Two protons and two neutrons in the 0h11/2 shell with a delta force: bounds on the lowest T = 0 level

Two protons and two neutrons occupy one j = 11/2 orbit, a finite basis of 24 states. In MeV,
H = −2 n₀ − 2.04 n₁ − 0.49 n₂ − 0.85 n₃ − 0.26 n₄ − 0.64 n₅ − 0.16 n₆ − 0.61 n₇ − 0.11 n₈ − 0.71 n₉ − 0.06 n₁₀ − 1.32 n₁₁,
where n_J counts the pairs of angular momentum J = 0, …, 11 (isospin 1 for even J, 0 for odd). The pair energies are those of an attractive contact force whose spin-triplet strength is 2 times its singlet strength, scaled and rounded. Bound E, the lowest of the 98 levels with isospin T = 0 and any total spin I.

After allowing for any numerical error, bounds are rounded outwards (lower ones down, upper ones up), and the certificate's collected terms down. Gaps and percentages come from the printed numbers.

⟨H⟩ depends only on the mean n_J ≥ 0, so minimizing it under any conditions that every state obeys bounds E from below. There are 4·3/2 = 6 pairs, so E ≥ 6·(−2.04) = −12.24. Written as a sum over pairs, T² fixes Y = n₀ + n₂ + n₄ + n₆ + n₈ + n₁₀ at T(T + 1)/2 + 3·4·2/8 = 3. These sum rules give −12.12, at n₀ = 3 and n₁ = 3.

The square of the rank-k multipole operator (k = 1, …, 11) can't be negative. Recoupled into pairs, it is G_k = 4 + 2 Σ R_k(J) n_J ≥ 0, with R_k(J) = −12(−1)^J{11/2 11/2 J; 11/2 11/2 k} (a 6j symbol). The isovector one (k ≥ 1) is G′_k = 12 + 2 (Σ_(J even) − 3 Σ_(J odd)) R_k(J) n_J ≥ 0. The SO(5) quasi-spin Casimir gives n₀ = [(4 − v)(26 − v)/4 + t(t + 1)]/12 at seniority v and reduced isospin t. State counting allows (v, t) = (0, 0), (2, 1) and (4, 0), with n₀ = 13/6, 7/6 and 0, so n₀ ≤ 13/6.

Of these 23 inequalities the minimum violates seven. Each step imposes the violated one that raises the bound most. Only the closest runners-up are named, and bounds come from the unrounded minima.
1. G₅ = 4 − (14586 n₀ + 8466 n₁ − 102 n₂ − 5950 n₃ − 5695 n₄ − 307 n₅ + 4953 n₆ + 4269 n₇ − 2445 n₈ − 5625 n₉ + 4851 n₁₀ − 1089 n₁₁)/7293 is −5.48 there. Imposing G₅ ≥ 0 gives E ≥ −8.99, at n₀ ≈ 2.442, n₄ ≈ 0.5581 and n₁₁ = 3. In its place, G₃ (which was −7.0) would give −10.02, G₇ (which was −3.3) would give −10.40 and G₁ (which was −7.8) would give −10.57.
2. G₇ = 4 − (461890 n₀ + 100130 n₁ − 204782 n₂ − 132430 n₃ + 127585 n₄ + 135185 n₅ − 114855 n₆ − 107031 n₇ + 182055 n₈ − 102985 n₉ + 27775 n₁₀ − 3025 n₁₁)/230945 is −1.15 there. Imposing G₇ ≥ 0 gives E ≥ −8.84, at n₀ ≈ 2.27, n₂ ≈ 0.627, n₄ ≈ 0.104 and n₁₁ = 3. In its place, G₉ (which was −0.94) would give −8.93, n₀ ≤ 13/6 would give −8.94 and G′₁ (which was −8.9) would give −8.95.
3. G₁₁ = 4 − (1352078 n₀ − 1144066 n₁ + 817190 n₂ − 490314 n₃ + 245157 n₄ − 100947 n₅ + 33649 n₆ − 8855 n₇ + 1771 n₈ − 253 n₉ + 23 n₁₀ − n₁₁)/676039 is −1.3 there. Imposing G₁₁ ≥ 0 gives E ≥ −8.80, at n₀ ≈ 2.04, n₁ ≈ 0.530, n₂ ≈ 0.559, n₄ ≈ 0.403 and n₁₁ ≈ 2.47. In its place, G′₁ (which was −9.1) would give −8.81.
4. G′₁ = 12 − (286 n₀ − 834 n₁ + 262 n₂ − 714 n₃ + 206 n₄ − 498 n₅ + 118 n₆ − 186 n₇ − 2 n₈ + 222 n₉ − 154 n₁₀ + 726 n₁₁)/143 is −3.1 there. Imposing G′₁ ≥ 0 gives E ≥ −8.80, at n₀ ≈ 2.165, n₁ ≈ 0.4736, n₂ ≈ 0.5226, n₃ ≈ 0.3776, n₄ ≈ 0.3122 and n₁₁ ≈ 2.149.
5. G₃ = 4 − (6006 n₀ + 4998 n₁ + 3198 n₂ + 1006 n₃ − 1058 n₄ − 2450 n₅ − 2730 n₆ − 1722 n₇ + 294 n₈ + 2358 n₉ + 2574 n₁₀ − 2178 n₁₁)/3003 is −0.133 there. Imposing G₃ ≥ 0 gives E ≥ −8.79, at n₀ ≈ 1.98, n₁ ≈ 0.719, n₂ ≈ 0.523, n₃ ≈ 0.102, n₄ ≈ 0.493 and n₁₁ ≈ 2.18.
Now all 23 hold, and G₁₁ is no longer tight. For a certificate, subtract the conditions with rounded multipliers, collect terms, and give all 6 pairs the lowest coefficient:
H ≥ H − 0.471 G₅ − 0.169 G₇ − 0.014 G′₁ − 0.0753 G₃ − 0.835 (Y − 3)
≥ −0.525 − 1.377 n₀ − 1.377 n₁ − 1.376 n₂ − 1.376 n₃ − 1.376 n₄ − 0.672 n₅ − 0.817 n₆ − 0.475 n₇ − 0.963 n₈ − 1.068 n₉ − 0.512 n₁₀ − 1.377 n₁₁
≥ −0.525 − 6·1.377 ≥ −8.79.
Leaving out one group at a time, the linear program falls to −9.65 without the odd-rank G_k and to −8.80 without the G′_k, and can spare seniority or the even-rank G_k.

Trial states in this sector bound E from above. The one of seniority 0, with n_J ≈ 2.17, 0.12, 0.06, 0.27, 0.12, 0.42, 0.17, 0.58, 0.22, 0.73, 0.27, 0.88, gives E ≤ −7.23. The best T = 0 vector in 256 determinants (20 ms), with n_J ≈ 1.76, 0.58, 0.65, 0.16, 0.33, 0.13, 0.17, 0.17, 0.08, 0.33, 0.01, 1.63, gives E ≤ −7.85. The best vector's excess of 0.94 MeV over −8.79 comes from the certificate's terms (multiplier times value in the unrounded state), led by 0.471·0.511 for G₅ (26%), 0.169·0.913 for G₇ (16%), 0.902·0.170 for n₇ (16%), 0.309·0.330 for n₉ (11%) and 0.56·0.172 for n₆ (10%). The other 21% is rounding and smaller terms.

For O of the form a†a†a† (T1) or a†a†a (T2), the three-body terms of O†O + OO† ≥ 0 cancel, which leaves 61 matrix conditions on the n_J, of size ≤ 12. Step 5 violates 18, above all T2 at rank 7/2 and isospin 1/2. That one implies −35 n₀ − 42 n₁ + 91 n₂ + 19 n₃ + 25 n₄ + 20 n₅ + 30 n₆ + 77 n₇ − n₈ + 72 n₉ + 16 n₁₀ − 2 n₁₁ ≥ 0, where step 5 has −42, and this cut alone gives −8.51. With all 61, a minimum (uncertified) has n_J ≈ 1.75, 0.60, 0.71, 0.18, 0.39, 0.10, 0.13, 0.12, 0.00, 0.24, 0.02, 1.76.
conditions | E ≥ | gap | time
sum rules | −12.12 | 94% | <1 ms
linear program | −8.79 | 21% | 3 ms
+ T1 | −8.79 | 21% | 30 ms
+ T2 | −7.99 | 3.1% | 0.1 s
Gaps to the upper bound are shares of the 4.53 MeV of binding below −3.32, the mean energy of all T = 0 states. So −7.99 ≤ E ≤ −7.85 MeV, with the lower bound from the T2 row, whose own certificate isn't printed.

With two protons, other numbers of neutrons and the least isospin that each allows, the two lower bounds and the upper one are:
neutrons | levels | linear program | + T1, T2 | E ≤
0 | 6 | −2.00 | −2.00 | −1.99
1 | 36 | −4.85 | −4.78 | −3.92
2 | 98 | −8.79 | −7.99 | −7.85
3 | 449 | −11.21 | −10.31 | −8.91
4 | 1,170 | −14.06 | −12.48 | −12.06
The second difference E(1) + E(3) − 2E(2) is therefore between 0.61 and 3.15 MeV. So E(2) lies below the mean of its neighbours.